Temple's bound for an excited level of H₉⁸⁺ as a centred square prism

Nucleus 1 (charge 1) is at (0,0,0); nuclei 2–5 (charge 1) are at height z = 1.2, 1.4 from the z axis, at azimuths 0°, 90°, 180° and 270°; nuclei 6–9 (charge 1) are at height z = −1.2, 1.4 from the z axis, at azimuths 0°, 90°, 180° and 270°. They are held fixed. An electron in ℝ³, at distances r₁, …, r₉ from them, has H = −½Δ − 1/r₁ − … − 1/r₉ in atomic units. We enclose the lowest level E that transforms like z under D₄h, about the centroid, from a trial function's mean ⟨H⟩ and variance σ².

Bounds are rounded outwards (lower ones down, upper ones up), and gaps come from the printed numbers. Each basis's ⟨H⟩ and Eckart's numerator are rounded up, and ρ and Eckart's denominator down.

The point group D₄h makes the sites within {2–9} equivalent. The distances, which the sums use unrounded, are
site | to 1 | to 2–9 | others' charge/distance, summed
1 | – | 1.84 (×8) | 4.34
2 | 1.84 | 1.98 (×2), 2.4, 2.8, 3.11 (×2), 3.69 | 3.24

All trial functions below have E's symmetry. If ρ is at most the next level of that symmetry, then ⟨(H−E)(H−ρ)⟩ ≥ 0, so E ≥ ⟨H⟩ − σ²/(ρ − ⟨H⟩) once ⟨H⟩ < ρ. Birman–Schwinger with N Sturmian shells on each of the 9 sites and a bounded tail certifies these floors under the first three such levels:
N | lowest | second | third | time
2 | −6.76 | −5.32 | −5.06 | 20 ms
4 | −4.16 | −2.86 | −2.67 | 10 ms
6 | −3.98 | −2.42 | −2.28 | 20 ms
8 | −3.97 | −2.40 | −2.23 | 40 ms
12 | −3.96 | −2.40 | −2.22 | 0.2 s
18 | −3.951 | −2.392 | −2.217 | 2.8 s
So take ρ = −2.4.

As a first trial function u, add up
e^(−0.2rᵢ²) + 10e^(−rᵢ²) + 2e^(−6rᵢ²) for i = 2–5, and its negative for i = 6–9.
With T = −½Δ and V = T − H, normalized u has ⟨T⟩ = 0.98, ⟨V⟩ = 4.70, ‖Tu‖² = 2.183, 2⟨Tu,Vu⟩ = 11.431 and ⟨V²⟩ = 23.921. So ⟨H⟩ is in [−3.72, −3.71] and σ² = ‖Hu‖² − ⟨H⟩² ≈ 2.183 − 11.431 + 23.921 − 13.821, from unrounded integrals, is at most 0.853, which gives E ≥ −3.72 − 0.853/1.31 ≥ −4.38.

Now give each site Gaussians with exponents 0.02×2.5ʲ, j = 0–32 for s, 0–16 for p, 0–7 for d and 2–5 for f, and keep their combinations of that symmetry; the interval integrals take 22 s. Temple uses the Ritz vector, and Lehmann's bound is Temple's maximized over the basis, which grows in j or in angular momentum, whichever gives the smaller σ². The split is the percentage of σ² within 0.08 of a site, from 0.08 to 0.8, and beyond 0.8 (uncertified).
basis | size | ⟨H⟩ | σ² ≤ | split | Temple | Lehmann | its gap/(−E)
s, j≤4 | 5 | −3.743 | 0.884 | 26/45/29 | −4.41 | −4.26 | 13%
sp, j≤4 | 20 | −3.917 | 0.491 | 37/54/9 | −4.25 | −4.17 | 6.4%
sp, j≤7 | 32 | −3.948 | 0.220 | 85/14/1 | −4.10 | −4.06 | 2.8%
sp, j≤11 | 48 | −3.9488 | 0.0446 | 89/6/5 | −3.978 | −3.976 | 0.69%
sp, j≤16 | 68 | −3.94889 | 0.00922 | 49/25/26 | −3.9549 | −3.9533 | 0.11%
spd, j≤16 | 92 | −3.94930 | 0.00483 | 87/5/8 | −3.9525 | −3.9522 | 0.073%
spd, j≤21 | 97 | −3.949307 | 0.00110 | 42/24/34 | −3.95002 | −3.94984 | 0.013%
spdf, j≤21 | 117 | −3.949349 | 0.000439 | 95/2/3 | −3.94964 | −3.94963 | 0.0071%
spdf, j≤26 | 122 | −3.9493496 | 6.44×10⁻⁵ | 68/15/17 | −3.949392 | −3.949388 | 0.00097%
spdf, j≤32 | 128 | −3.9493496 | 2.48×10⁻⁵ | 16/38/46 | −3.949366 | −3.949362 | 0.00031%
In the last row Temple's bound is 2.48×10⁻⁵/1.55 ≈ 1.6×10⁻⁵ under ⟨H⟩, and beats the Sturmian floor −3.951.

Raising the top exponent from 4.5×10⁶ to 4.4×10⁸ divides σ² by 6.8 and lifts Temple's bound by 0.00025, while the unrounded ⟨H⟩ moves by less than 10⁻⁹.

Leaving out some of the 128 functions moves the two unrounded bounds as follows:
left out | ⟨H⟩ rises by | Lehmann falls by
j>11 | 3.1×10⁻⁶ | 0.023
exponents up to 0.05 | <10⁻⁸ | 3.1×10⁻⁷
p | 0.0022 | 0.0045
d | 0.00010 | 0.00061
f | 4.2×10⁻⁵ | 0.00021
those on {1} | 0.00050 | 0.0018
those on {2–9} | 0.064 | 0.21

The second level's floor from N = 2, −5.32, is under E itself and can't serve as ρ. With ρ = −2.86 from N = 4, Temple's last gap would be 2.3×10⁻⁵ in place of 1.6×10⁻⁵. Lehmann's method with two levels under ρ = −2.22 gives E ≥ −3.949361. Its floor for the second level of this symmetry, with the second Ritz value, puts that level in [−2.39122, −2.39094], which is [1.55812, 1.55843] above E. By Eckart's inequality, at most (⟨H⟩ − E)/(ρ − E) ≤ 1.2×10⁻⁵/1.54 ≤ 7.8×10⁻⁶ of the last Ritz vector's squared norm lies outside the true state. Altogether −3.949361 ≤ E ≤ −3.9493496.